A strict-correlation bound on the ground state of two electrons hopping on 8 sites of a square lattice

A finite lattice model has two spin-polarized electrons, at most one per site. The sites are A (1,0), B (3,0), C (4,0), D (0,1), E (1,1), F (2,1), G (3,1), H (4,1):

    A   B C
  D E F G H

The gate-screened pair energy 120(1/r − 1/√(r² + 36)) is rounded to w = 100, 65, 41, 35, 22, 20, 13, 13 at squared distances r² = 1, 2, 4, 5, 9, 10, 16, 17. A neutralizing background, −(1/4)Σ_j w_ij, gives the rounded site energies v = A −87, B −107, C −89, D −69, E −105, F −112, G −116, H −90. With n_i counting the particles on site i, the Hamiltonian is Ĥ = T + Σ v_i n_i + W, where W is the total repulsion and T hops with amplitude −t = −10 along the bonds AE, BC, BG, CH, DE, EF, FG, GH. E₀ is its lowest eigenvalue.

Bounds are rounded outwards (lower ones down, upper ones up). Gaps come from the printed numbers.

The pair energies are
   B   C  D   E   F   G   H
A 41  22 65 100  65  35  20
B    100 20  35  65 100  65
C        13  20  35  65 100
D           100  41  22  13
E               100  41  22
F                   100  41
G                       100

Upper bounds. Without hopping, the best configuration (list of occupied sites) is EG, with repulsion 41 and site energy −221, so E₀ ≤ −180. A trial vector from diagonalizing 28 states gives E₀ ≤ −206.84, with ⟨n⟩ = A 0.11, B 0.25, C 0.19, D 0.08, E 0.74, F 0.08, G 0.36, H 0.20 (rounding makes them total 2.01). Gaps are relative to the 26.84 that hopping gains.

Lower bounds. For any potential u, Ĥ = (T + Σ (v_i + u_i) n_i) + (W − Σ u_i n_i). The first part describes free fermions, and is at least the sum of its lowest filled levels, which are rounded down here. The second is classical, and is at least its minimum over the 28 configurations.
1. Take u = 0. The filled levels sum to −130.87 − 118.53 = −249.40. The classical minimum is 13, at CD (tied with DH). So E₀ ≥ −236.40 (gap 110%).
2. Take u = −v, which leaves bare hopping. The filled levels sum to −22.15 − 16.76 = −38.91. The classical minimum is 41 − 221 = −180, at EG. So E₀ ≥ −218.91 (gap 45%).
3. Take the mean field of the trial occupations, Σ_{j≠i} w_ij ⟨n_j⟩, rounded and shifted: u = (56, 46, 30, 43, 0, 93, 42, 35). The filled levels sum to −108.66 − 85.57 = −194.23. The classical minimum is 41 − 136 = −95, at DF. So E₀ ≥ −289.23 (gap 307%).
4. Maximize over u, which is Kohn–Sham theory with the strictly correlated functional, and round: u = (13, 24, 8, 0, 19, 35, 30, 11). The filled levels sum to −104.56 − 97.83 = −202.39. The classical minimum is 35 − 43 = −8, at AG (tied with BE, CF, DG, EG and EH). So E₀ ≥ −210.39 (gap 13%).

Before u is rounded, mixtures of the free ground states and of the classical minima share one density, A 0.11, B 0.25, C 0.19, D 0.07, E 0.63, F 0.19, G 0.38, H 0.18 (uncertified). The determinant of the filled levels is itself a trial state, with energy at most −203.3. The gap of 3.55 has two sources: the trial vector lies 1.48 above step 4's sum of levels and 2.07 above its classical minimum. Eight of the vector's likeliest configurations are
configuration | repulsion W | Σu | W − Σu above its minimum | probability
EG | 41 | 49 | 0 | 0.265
BE | 35 | 43 | 0 | 0.191
EH | 22 | 30 | 0 | 0.143
CE | 20 | 27 | 1 | 0.135
AG | 35 | 43 | 0 | 0.047
DG | 22 | 30 | 0 | 0.034
CF | 35 | 43 | 0 | 0.028
FH | 41 | 46 | 3 | 0.021

Changing the hopping, with u optimized anew and each gap relative to that hopping's gain:
t | E₀ ≥, with u = 0 | E₀ ≥, best u | E₀ ≤ | gap
2 | −216.2 | −182.82 | −182.25 | 25%
5 | −221.9 | −192.12 | −190.14 | 20%
10 | −236.4 | −210.39 | −206.84 | 13%
20 | −271.1 | −248.57 | −243.62 | 7.8%
50 | −384.3 | −364.78 | −358.52 | 3.5%
200 | −965.6 | −947.85 | −940.75 | 0.93%